Which rows of the Q and G conditions a lower bound can do without: the cyanomethyl radical with its C1–C2–N angle at 160°, in 6-31G

The cyanomethyl radical (C₂H₂N, SMILES [CH2]C#N, with its heavy atoms numbered from the left), with its C1–C2–N angle set to 160°. Its nuclei are fixed at these points, in Å:
C1 −0.208 −1.14 0
C2 −0.119 0.212 0
N 0.349 1.276 0
H4 −1.169 −1.621 0
H5 0.682 −1.743 0
We keep 15 electrons in 28 localized ROHF/6-31G orbitals of the doublet, and freeze 6 core electrons. Filled in Hartree–Fock: 1 = σ(C1–C2), 2 = σ(C1–H4), 3 = σ(C1–H5), 4 = σ(C2–N), 5 = πz(C2–N), 6 = π(C2–N), 7 = sp(N). Half filled: 8 = pz(C1) − pz(N). Empty: 9 = σ*(C1–C2), 10 = σ*(C1–H4), 11 = σ*(C1–H5), 12 = σ*(C2–N), 13 = πz*(C2–N), 14 = π*(C2–N). Outer (empty, and beyond the valence shells): 15–18 = s, px, py, pz on C1; 19–22 = s, px, py, pz on C2; 23–26 = s, px, py, pz on N; 27 = s on H4; 28 = s on H5.

H is the Hamiltonian in these orbitals, defined by its integrals rounded to doubles, and E₀ is its lowest doublet energy, in this finite basis and not the continuum. Energies are in millihartree, measured from the Hartree–Fock energy, rounded to −131.22633 hartree. Hartree–Fock means the solution that our iterations reach, which need not be the lowest. Bounds are proved, rounding errors included, and other numbers are only computed. The bounds are rounded outwards, and the windows between them come from the printed numbers, as do percentages. A solve can stop short of its optimum, usually by under 0.1 millihartree, so two solves of the same program can differ slightly.

A lower bound L comes from a semidefinite program that writes H − L as a sum of squares, plus terms that vanish at this electron number and spin. The P, Q and G conditions supply the squares O†O in which O is a sum of terms a_p a_q (P), of terms a†_p a†_q (Q), or of terms a†_p a_q and a constant (G). We take the state with S_z = S. The dual program minimizes the energy over one- and two-electron density matrices that give the vanishing terms a zero mean and no allowed square a negative one. No real state need have these relaxed density matrices. A square's mean is a quadratic form in its coefficients, so each condition says that this form's matrix has no negative eigenvalue. To write it, we normal-order the terms with respect to Hartree–Fock, and count distinct products of spin-orbital operators as orthonormal.

An upper bound comes from a trial state, for which we try two or more choices of orbitals and starting point, suggested by a rough solve of a larger program that also has squares of cubic operators, and keep the most promising. Apart from the bound, we compute the state's second-order perturbation correction, from a random sample of its terms if there are too many to sum.

A selected-CI trial state of about 1 million determinants in localized orbitals gives E₀ ≤ −302.9, and second-order perturbation theory would lower its energy by 3.1. P, Q and G give E₀ ≥ −391.9, so the window between the bounds is 89.0 wide.

Each of P, Q and G splits into blocks by the spin of O, with a row for each of its orthonormal two-operator terms. The table describes an optimal certificate. A block's weight is the sum of its squared coefficients, its rank counts the orthogonal squares that weigh over 1 millihartree, and its slack is the mean of its squares in the trial state.
block | rows | rank | weight | slack
same-spin P | 756 | 325 | 21000 | 6.5
opposite-spin P | 784 | 383 | 27000 | 11.7
same-spin Q | 756 | 6 | 100 | 0.4
opposite-spin Q | 784 | 23 | 1800 | 6.2
spin-conserving G | 1568 | 265 | 36000 | 52.9
spin-flip G | 1568 | 189 | 9800 | 11.2

We now remove rows from Q and G, to make the program smaller. We sort the orbitals into classes: n = 7 (filled, on one atom); f = 1–6 (other filled); h = 8 (half filled); e = 9–14 (empty valence); o = 15–28 (outer). The rows n†o of G are the terms a†_p a_q with p in n and q in o, the rows n†o† of Q are the terms a†_p a†_q, and ∗ is any orbital. Each round tries several removals, solves each roughly to find its loss, and keeps the one that loses least per row. We then solve that one accurately, so its bound can differ a little from what the loss suggests. Before solving, we find the rows' weight in the present certificate, and their deletion cost: the mean that the squares would have at the relaxed density matrices, where they now vanish, if we just deleted those terms.

A round's candidates are all such sets of rows, each within one block, that hold over 3.5% of the rows left in Q and G, counting as one any that would remove the same pairs of orbitals from the same block. With P, Q and G alone, we pass over any candidate that has 30% or more of the weight that Q and G began with. If we have more than eight to choose from, we try the four with the lowest value of (deletion cost + 0.01 × weight + 0.3)/rows^1.5, and four others at random. We leave out of the tables any whose solve doesn't converge. We stop after 11 rounds, or sooner if our losses reach half the window of P, Q and G, or if a round has fewer than four removals to compare.

Round 1, with 4676 rows of Q and G. We try 8 of the 38 candidates.
removal | rows | weight | deletion cost
(a) e†o† from same-spin Q | 168 | 0.0 | 0.02
(b) o†o† from same-spin Q | 182 | 0.0 | 0.00
(c) o†∗† from same-spin Q | 574 | 2.4 | 0.07
(d) ∗†∗† from same-spin Q | 756 | 100 | 0.00
(e) o†f from spin-conserving G | 168 | 47 | 45.1
(f) ∗†e from spin-conserving G | 336 | 9600 | 234
(g) ∗†e from spin-flip G | 336 | 2000 | 24.7
(h) ∗†o from spin-flip G | 784 | 6700 | 10.0
Losses (here and below, from the unrounded bounds), smallest first: (b) 0.00, (a) 0.02, (c) 0.07, (d) 0.18, (h) 9.9, (g) 16.3, (e) 168, (f) 3830.
We remove (b), which leaves E₀ ≥ −391.9, a window of 89.0.

Round 2, with 4494 rows of Q and G. We try 8 of the 37 candidates.
removal | rows | weight | deletion cost
(a) f†o† from same-spin Q | 168 | 1.5 | 0.03
(b) e†o† from same-spin Q | 168 | 0.0 | 0.02
(c) o†∗† from same-spin Q | 392 | 2.3 | 0.07
(d) ∗†∗† from same-spin Q | 574 | 100 | 0.00
(e) ∗†f from spin-conserving G | 336 | 3500 | 307
(f) ∗†e from spin-conserving G | 336 | 9600 | 234
(g) o†o from spin-flip G | 392 | 950 | 1.2
(h) ∗†o from spin-flip G | 784 | 6700 | 10.0
Losses, smallest first: (b) 0.02, (a) 0.02, (c) 0.06, (d) 0.17, (g) 1.8, (h) 9.9, (f) 3830, (e) 3870.
We remove (b), which leaves E₀ ≥ −391.9, a window of 89.0.

Round 3, with 4326 rows of Q and G. We try 8 of the 35 candidates.
removal | rows | weight | deletion cost
(a) f†o† from same-spin Q | 168 | 1.3 | 0.03
(b) f†∗† from same-spin Q | 294 | 91 | 0.08
(c) o†∗† from same-spin Q | 224 | 2.1 | 0.05
(d) ∗†∗† from same-spin Q | 406 | 93 | 0.00
(e) e†∗† from opposite-spin Q | 300 | 150 | 24.5
(f) f†o from spin-conserving G | 168 | 12000 | 33.6
(g) e†o from spin-conserving G | 168 | 3600 | 7.8
(h) f†∗ from spin-flip G | 336 | 5800 | 31.1
Losses, smallest first: (a) 0.02, (c) 0.04, (b) 0.15, (d) 0.15, (e) 15.9, (h) 17.8, (g) 41.5, (f) 289.
We remove (a), which leaves E₀ ≥ −391.9, a window of 89.0.

Round 4, with 4158 rows of Q and G. We try 8 of the 32 candidates.
removal | rows | weight | deletion cost
(a) ∗†∗† from same-spin Q | 238 | 71 | 0.00
(b) f†o† from opposite-spin Q | 168 | 8.7 | 0.25
(c) e†∗† from opposite-spin Q | 300 | 150 | 24.5
(d) o†∗† from opposite-spin Q | 588 | 20 | 6.9
(e) ∗†∗† from opposite-spin Q | 784 | 1800 | 0.00
(f) o†f from spin-conserving G | 168 | 47 | 45.0
(g) ∗†f from spin-conserving G | 336 | 3500 | 307
(h) o†f from spin-flip G | 168 | 4.3 | 4.1
Losses, smallest first: (a) 0.13, (b) 0.40, (h) 2.5, (d) 6.3, (c) 16.0, (e) 16.4, (f) 168, (g) 4050.
We remove (a), which leaves E₀ ≥ −392.0, a window of 89.1.

Round 5, with 3920 rows of Q and G. We try 8 of the 31 candidates.
removal | rows | weight | deletion cost
(a) f†o† from opposite-spin Q | 168 | 8.8 | 0.25
(b) o†∗† from opposite-spin Q | 588 | 20 | 6.9
(c) ∗†∗† from opposite-spin Q | 784 | 1800 | 0.00
(d) f†o from spin-flip G | 168 | 3500 | 5.0
(e) e†o from spin-flip G | 168 | 1400 | 2.6
(f) e†∗ from spin-flip G | 336 | 1800 | 25.5
(g) o†∗ from spin-flip G | 784 | 1000 | 7.9
(h) ∗†f from spin-flip G | 336 | 830 | 28.4
Losses, smallest first: (a) 0.41, (e) 2.9, (d) 4.7, (b) 6.2, (g) 7.2, (h) 16.3, (c) 16.6, (f) 17.0.
We remove (a), which leaves E₀ ≥ −392.4, a window of 89.5.

Round 6, with 3752 rows of Q and G. We try 8 of the 30 candidates.
removal | rows | weight | deletion cost
(a) e†o† from opposite-spin Q | 168 | 2.3 | 2.2
(b) o†∗† from opposite-spin Q | 420 | 11 | 6.3
(c) ∗†∗† from opposite-spin Q | 616 | 1700 | 0.00
(d) e†o from spin-conserving G | 168 | 3700 | 7.9
(e) o†f from spin-conserving G | 168 | 47 | 45.0
(f) o†o from spin-conserving G | 392 | 3600 | 14.4
(g) o†∗ from spin-conserving G | 784 | 3900 | 88.6
(h) o†∗ from spin-flip G | 784 | 1100 | 7.9
Losses, smallest first: (a) 2.7, (b) 5.8, (h) 7.3, (c) 16.2, (d) 42.2, (e) 169, (f) 1160, (g) 1820.
We remove (h), which leaves E₀ ≥ −399.7, a window of 96.8.

Round 7, with 2968 rows of Q and G. We try 8 of the 26 candidates.
removal | rows | weight | deletion cost
(a) e†o† from opposite-spin Q | 168 | 2.9 | 2.8
(b) o†o† from opposite-spin Q | 196 | 4.3 | 4.3
(c) o†∗† from opposite-spin Q | 420 | 12 | 7.6
(d) ∗†∗† from opposite-spin Q | 616 | 1800 | 0.00
(e) ∗†f from spin-conserving G | 336 | 3700 | 319
(f) f†o from spin-flip G | 168 | 1000 | 1.2
(g) f†∗ from spin-flip G | 336 | 2900 | 21.6
(h) ∗†e from spin-flip G | 168 | 1400 | 18.7
Losses, smallest first: (f) 2.4, (a) 3.3, (b) 4.3, (c) 6.7, (h) 11.5, (g) 12.7, (d) 16.9, (e) 5320.
We remove (f), which leaves E₀ ≥ −402.1, a window of 99.2.

Round 8, with 2800 rows of Q and G. We try 8 of the 25 candidates.
removal | rows | weight | deletion cost
(a) f†∗† from opposite-spin Q | 132 | 1500 | 23.1
(b) e†o† from opposite-spin Q | 168 | 3.1 | 3.0
(c) o†o† from opposite-spin Q | 196 | 4.3 | 4.3
(d) o†∗† from opposite-spin Q | 420 | 13 | 7.8
(e) ∗†∗† from opposite-spin Q | 616 | 1900 | 0.00
(f) e†o from spin-conserving G | 168 | 3900 | 8.9
(g) o†e from spin-conserving G | 168 | 340 | 8.0
(h) o†∗ from spin-conserving G | 784 | 4300 | 97.4
Losses, smallest first: (b) 3.5, (c) 4.3, (d) 6.8, (a) 13.8, (e) 17.0, (g) 31.2, (f) 45.2, (h) 3070.
We remove (d), which leaves E₀ ≥ −408.8, a window of 105.9.

Round 9, with 2380 rows of Q and G. We try 8 of the 22 candidates.
removal | rows | weight | deletion cost
(a) e†∗† from opposite-spin Q | 132 | 77 | 14.5
(b) ∗†∗† from opposite-spin Q | 196 | 740 | 0.00
(c) e†o from spin-conserving G | 168 | 4500 | 10.8
(d) ∗†f from spin-conserving G | 336 | 4000 | 338
(e) f†∗ from spin-flip G | 168 | 1400 | 18.2
(f) e†o from spin-flip G | 168 | 590 | 1.1
(g) ∗†o from spin-flip G | 224 | 860 | 1.6
(h) ∗†∗ from spin-flip G | 616 | 2800 | 0.00
Losses, smallest first: (f) 1.3, (g) 2.0, (a) 10.1, (e) 10.1, (b) 10.3, (h) 10.6, (c) 47.5, (d) 6530.
We remove (f), which leaves E₀ ≥ −410.1, a window of 107.2.

Round 10, with 2212 rows of Q and G. We try 8 of the 20 candidates.
removal | rows | weight | deletion cost
(a) e†∗† from opposite-spin Q | 132 | 95 | 14.5
(b) ∗†∗† from opposite-spin Q | 196 | 750 | 0.00
(c) e†o from spin-conserving G | 168 | 4600 | 10.9
(d) o†f from spin-conserving G | 168 | 56 | 54.2
(e) o†e from spin-conserving G | 168 | 410 | 9.2
(f) o†∗ from spin-conserving G | 784 | 4900 | 106
(g) ∗†e from spin-flip G | 168 | 1100 | 16.0
(h) ∗†∗ from spin-flip G | 448 | 1700 | 0.00
Losses, smallest first: (g) 8.9, (h) 9.3, (a) 10.3, (b) 10.5, (e) 32.4, (c) 49.1, (d) 195, (f) 3600.
We remove (h), which leaves E₀ ≥ −419.4, a window of 116.5.

Round 11, with 1764 rows of Q and G. We try 8 of the 20 candidates.
removal | rows | weight | deletion cost
(a) f†e† from opposite-spin Q | 72 | 120 | 1.4
(b) ∗†∗† from opposite-spin Q | 196 | 940 | 0.00
(c) e†f from spin-conserving G | 72 | 220 | 213
(d) e†e from spin-conserving G | 72 | 2700 | 56.6
(e) o†f from spin-conserving G | 168 | 54 | 52.2
(f) o†e from spin-conserving G | 168 | 410 | 9.5
(g) o†o from spin-conserving G | 392 | 4600 | 17.6
(h) o†∗ from spin-conserving G | 784 | 5100 | 105
Losses, smallest first: (a) 3.5, (b) 10.5, (f) 32.5, (e) 194, (c) 988, (g) 2360, (h) 3630, (d) 3970.
We remove (a), which leaves E₀ ≥ −422.9, a window of 120.0.

In all, removing 64% of the rows of Q and G has taken the window from 89.0 to 120.0.